How many s, p, d, f and g electrons does Hg¹¹⁺ have?

The mercury ion Hg¹¹⁺ has 69 electrons and a fixed nucleus, with H = Σᵢ(−½∇ᵢ² − 80/rᵢ) + W (continuum, nonrelativistic, atomic units), where W sums 1/rᵢⱼ over 2346 pairs. Let n count the electrons with orbital angular momentum l. Bound ⟨n⟩ in an exact ground state, of energy E.

Bounds are rounded outwards (lower ones down, upper ones up). The gap and percentages come from the printed numbers.

The Hartree–Fock determinant [Xe] 4f¹⁴ 5d ²D gives E ≤ −18374. So for any number t, a lower bound L on H + tn gives, in the ground state, t⟨n⟩ ≥ L − E ≥ L + 18374. Smearing the 69 electrons to Gaussians of width s lowers their repulsion, and their difference from a screening charge (charges q shaped like exp(−r²/a²)) has a positive Coulomb energy. Dropping that square gives Onsager's inequality W ≥ Σᵢu(rᵢ) − D, with u(r) = maxₛ[Σq erf(r/√(a² + s²))/r − 1/(√(2π)s)] and D = ΣΣqq′/√(π(a² + a′²)). That leaves independent electrons, whose lowest levels we add up. At t = 0, (q, a) = (3.6, 0.026), (14.2, 0.095), (30.4, 0.29), (20.5, 0.66) gives D ≤ 6771.08 (the unrounded sum of self-energies near 199, 847, 1271, 254 and cross terms near 586, 424, 126, 1596, 493, 975). At a few radii, with one term for each Gaussian and the smeared electron's self-energy last, adding the terms as rounded:

r | best s | u(r) | screened charge 80 − ru
0.01 | 0.013 | 134 + 167 + 118 + 35 − 31 = 423 | 75.8
0.03 | 0.018 | 98 + 161 + 118 + 35 − 22 = 390 | 68.3
0.1 | 0.038 | 35.9 + 118.3 + 112.9 + 34.7 − 10.5 = 291.3 | 50.9
0.3 | 0.089 | 12.0 + 47.3 + 84.9 + 32.5 − 4.5 = 172.2 | 28.3
1 | 0.33 | 3.60 + 14.20 + 30.36 + 19.37 − 1.21 = 66.32 | 13.7
3 | 1.3 | 1.20 + 4.73 + 10.12 + 6.81 − 0.31 = 22.55 | 12.4

Lower bounds on the filled levels of −½∇² − 80/r + u are 1s² −2791.35, 2s² −478.37, 2p⁶ −462.12, 3s² −120.22, 3p⁶ −112.19, 3d¹⁰ −96.79, 4s² −32.63, 4p⁶ −29.05, 4d¹⁰ −22.34, 4f¹⁴ −13.22, 5s² −11.20, 5p⁶ −9.89, 5d −7.62, so E ≥ −11931.04 − 6771.08 ≥ −18703. That gap, 329 or 1.8% of the upper bound's size, gets divided by t, so t can't be small, while a large t distorts the atom.

The term tn shifts every level of one l by t, so t > 0 bounds the count from below and t < 0 from above. Each time the screening is refitted and the levels are refilled. An l that the determinant leaves empty is only lowered. The table has the best t tried from a round series, and, if that gives information, a smaller and a larger one.

l | t | L | count
s | 150 | −17813 | ≥ 3.7
s | 300 | −17213 | ≥ 3.8
s | 700 | −16047 | ≥ 3.3
s | −15 | −18908 | ≤ 35.6
s | −30 | −19230 | ≤ 28.6
s | −70 | −20568 | ≤ 31.4
p | 50 | −17942 | ≥ 8.6
p | 100 | −17342 | ≥ 10.3
p | 200 | −16640 | ≥ 8.6
p | −15 | −19108 | ≤ 49.0
p | −30 | −19660 | ≤ 42.9
p | −70 | −21558 | ≤ 45.5
d | 50 | −17999 | ≥ 7.5
d | 100 | −17500 | ≥ 8.7
d | 200 | −17371 | ≥ 5.0
d | −20 | −19333 | ≤ 48.0
d | −50 | −20658 | ≤ 45.7
d | −100 | −23205 | ≤ 48.4
f | 3000 | −18558 | ≥ −0.1 (no information)
f | −15 | −19002 | ≤ 41.9
f | −30 | −19422 | ≤ 35.0
f | −70 | −20998 | ≤ 37.5
g | −15 | −18777 | ≤ 26.9
g | −30 | −19083 | ≤ 23.7
g | −70 | −20497 | ≤ 30.4

With the p levels raised by 100, (q, a) = (3.3, 0.025), (13.4, 0.091), (29.5, 0.27), (22.3, 0.77) gives D ≤ 6456.20 and, per electron, the lower bounds 1s² −2798.96, 2s² −484.62, 2p⁶ −368.62, 3s² −125.74, 3d¹⁰ −102.42, 4s² −37.09, 4d¹⁰ −26.76, 3p⁶ −17.77, 4f¹⁴ −17.63, 5s² −13.09, 5d¹⁰ −9.13, 6s² −6.20, 5f −6.13, so H + tn ≥ −10885.79 − 6456.20 ≥ −17342. Compared with t = 0, the filling has 9 more in 5d, 1 more in 5f and 2 more in 6s, with 6 fewer in 4p and 6 fewer in 5p. Hence the p count is ≥ (−17342 + 18374)/100 ≥ 10.3.

With the d levels lowered by 50, (q, a) = (3.7, 0.027), (16.4, 0.1), (21.6, 0.3), (25.7, 1.2) gives D ≤ 5330.48 and, per electron, the lower bounds 1s² −2822.16, 2s² −507.96, 2p⁶ −491.69, 3d¹⁰ −176.10, 3s² −149.16, 3p⁶ −141.26, 4d¹⁰ −94.50, 5d¹⁰ −68.23, 6d¹⁰ −58.23, 4s² −54.57, 7d⁹ −54.51, so H + tn ≥ −15326.59 − 5330.48 ≥ −20658. Compared with t = 0, the filling has 9 more in 5d, 10 more in 6d and 9 more in 7d, with 6 fewer in 4p, 14 fewer in 4f, 2 fewer in 5s and 6 fewer in 5p. Hence the d count is ≤ (−20658 + 18374)/(−50) ≤ 45.7.

With the g levels lowered by 30, (q, a) = (3.9, 0.028), (16.1, 0.1), (27, 0.33), (20.9, 1) gives D ≤ 5844.33 and, per electron, the lower bounds 1s² −2811.31, 2s² −497.49, 2p⁶ −481.04, 3s² −138.87, 3p⁶ −130.96, 3d¹⁰ −115.85, 4s² −45.57, 4p⁶ −42.00, 5g¹⁸ −35.99, 4d¹⁰ −35.41, 6g⁵ −33.39, so H + tn ≥ −13237.85 − 5844.33 ≥ −19083. Compared with t = 0, the filling has 18 more in 5g and 5 more in 6g, with 14 fewer in 4f, 2 fewer in 5s, 6 fewer in 5p and 1 fewer in 5d. Hence the g count is ≤ (−19083 + 18374)/(−30) ≤ 23.7.

Taking the best rows, and that each count lies between 0 and 69:

l | determinant | certified
s | 2 + 2 + 2 + 2 + 2 | 3.8 to 28.6
p | 6 + 6 + 6 + 6 | 10.3 to 42.9
d | 10 + 10 + 1 | 8.7 to 45.7
f | 14 | 0.0 to 35.0
g | 0 | 0.0 to 23.7

The lower bounds account for 22.8 of the 69 electrons, or 33%. The table shows a positive mean count for s, p and d, and leaves that open for f and g.